Hydrogen in a spherical cavity with a screening cloud and a Neumann wall: local-energy bounds

In atomic units, H = −½∇² − 1/r + 0.15 − 0.0005r² acts in the 3D continuum region r < 10, with ∂ψ/∂r = 0 at r = 10. The terms after the first two are the potential of a uniform cloud of charge −1 that fills the ball. Bound E, the lowest level with ℓ = 1, from both sides. Levels are counted within that sector.

Bounds are rounded outwards (lower ones down, upper ones up). Gaps come from the printed numbers.

Put r = 10x and write the radial function as r f(x). On 0 < x < 1,
  Hf = [−x f″ − 4f′ − (20 − 30x + 10x³)f]/(200x).
The boundary condition is f′(1) = −f(1). If f > 0 inside, E lies between the extremes of the local energy e = Hf/f (Barta). For e to stay finite, f needs f′(0) = −5f(0) (the cusp).

For f = a₀ + a₁x + a₂x² that means 5a₀ + a₁ = 0 and a₀ + 2a₁ + 3a₂ = 0, so f = 1 − 5x + 3x². It has a zero between 0 and 1/2, since f(1/2) = −3/4, and gives no bound.

Degree 7 allows:
  f = 26 − 130x + 335x² − 545x³ + 585x⁴ − 402x⁵ + 160x⁶ − 28x⁷,
  f′ = −130 + 670x − 1635x² + 2340x³ − 2010x⁴ + 960x⁵ − 196x⁶,
  f″ = 670 − 3270x + 7020x² − 8040x³ + 4800x⁴ − 1176x⁵,
  200x·Hf = 30x − 790x² + 4310x³ − 10670x⁴ + 13600x⁵ − 7850x⁶ − 490x⁷ + 3180x⁸ − 1600x⁹ + 280x¹⁰,
  e = (3 − 79x + 431x² − 1067x³ + 1360x⁴ − 785x⁵ − 49x⁶ + 318x⁷ − 160x⁸ + 28x⁹)/(520 − 2600x + 6700x² − 10900x³ + 11700x⁴ − 8040x⁵ + 3200x⁶ − 560x⁷).
Expand both polynomials in x^j(1 − x)^(9 − j):
j | numerator | denominator | ratio
0 | 3 | 520 | 0.0058
1 | −52 | 2080 | −0.0250
2 | −93 | 4620 | −0.0201
3 | −10 | 6880 | −0.0015
4 | −37 | 6920 | −0.0053
5 | −57 | 4980 | −0.0114
6 | −16 | 2620 | −0.0061
7 | 3 | 920 | 0.0033
8 | −1 | 200 | −0.0050
9 | 0 | 20 | 0.0000
The denominators are positive, so f has no other zero and e is a weighted mean of the ratios. Rows 1 and 0 prove −0.0250 ≤ E ≤ 0.0058. Subdivision sharpens that to −0.0126 ≤ E ≤ 0.0058, with e least near x = 0.29.

Degree 8 does better:
  f = 30 − 150x + 392x² − 678x³ + 833x⁴ − 725x⁵ + 425x⁶ − 150x⁷ + 24x⁸,
  f′ = −150 + 784x − 2034x² + 3332x³ − 3625x⁴ + 2550x⁵ − 1050x⁶ + 192x⁷,
  f″ = 784 − 4068x + 9996x² − 14500x³ + 12750x⁴ − 6300x⁵ + 1344x⁶,
  200x·Hf = −20x − 136x² + 1696x³ − 6500x⁴ + 12620x⁵ − 12970x⁶ + 5308x⁷ + 2270x⁸ − 3530x⁹ + 1500x¹⁰ − 240x¹¹,
  e = (−10 − 68x + 848x² − 3250x³ + 6310x⁴ − 6485x⁵ + 2654x⁶ + 1135x⁷ − 1765x⁸ + 750x⁹ − 120x¹⁰)/(3000 − 15000x + 39200x² − 67800x³ + 83300x⁴ − 72500x⁵ + 42500x⁶ − 15000x⁷ + 2400x⁸).
Expand both polynomials in x^j(1 − x)^(10 − j):
j | numerator | denominator | ratio
0 | −10 | 3000 | −0.00333
1 | −168 | 15000 | −0.01120
2 | −214 | 39200 | −0.00546
3 | −114 | 65800 | −0.00173
4 | −508 | 76300 | −0.00666
5 | −475 | 64700 | −0.00734
6 | −179 | 40500 | −0.00442
7 | −73 | 18200 | −0.00401
8 | −40 | 5700 | −0.00702
9 | −2 | 1100 | −0.00182
10 | −1 | 100 | −0.01000
Rows 1 and 3 prove −0.01120 ≤ E ≤ −0.00173. Subdivision sharpens that to −0.01000 ≤ E ≤ −0.00333, with e least at x = 1.

The next level in the sector is Δ ≈ 0.0799 higher. Polynomials fitted to flatten e about a numerical solution's energy, checked exactly, give:
degree | lower | upper | gap/Δ | seconds
4 | −0.17 | 0.08 | 3.1 | 0.007
6 | −0.016 | 0.005 | 0.26 | 0.01
8 | −0.00611 | −0.00546 | 0.0081 | 0.01
10 | −0.0057942 | −0.0057842 | 1.3e-4 | 0.02
13 | −0.0057892297 | −0.0057892222 | 9.4e-8 | 0.02

At E ≈ −0.005789 the eigenfunction's series begins 1 − 5x + 13.1x² − 23.2x³ + 30.8x⁴ − 32.3x⁵, and f/30 begins 1 − 5x + 13.1x² − 22.6x³ + 27.8x⁴ − 24.2x⁵. The printed f of degree 8 has ⟨r⟩ ≈ 6.471, against 6.481 for the eigenfunction (both uncertified). Its bounds are 0.083 Δ apart, while its mean energy is only 2.2e-5 Δ above E (from unrounded values).

The sector's lowest level of H + gr² is concave in g, with slope ⟨r²⟩. Local-energy bounds put it above −0.0053176 at g = 0.00001, above −0.0062629 at g = −0.00001 and below −0.0057892 at g = 0. The two chords give 47.16 ≤ ⟨r²⟩ ≤ 47.37.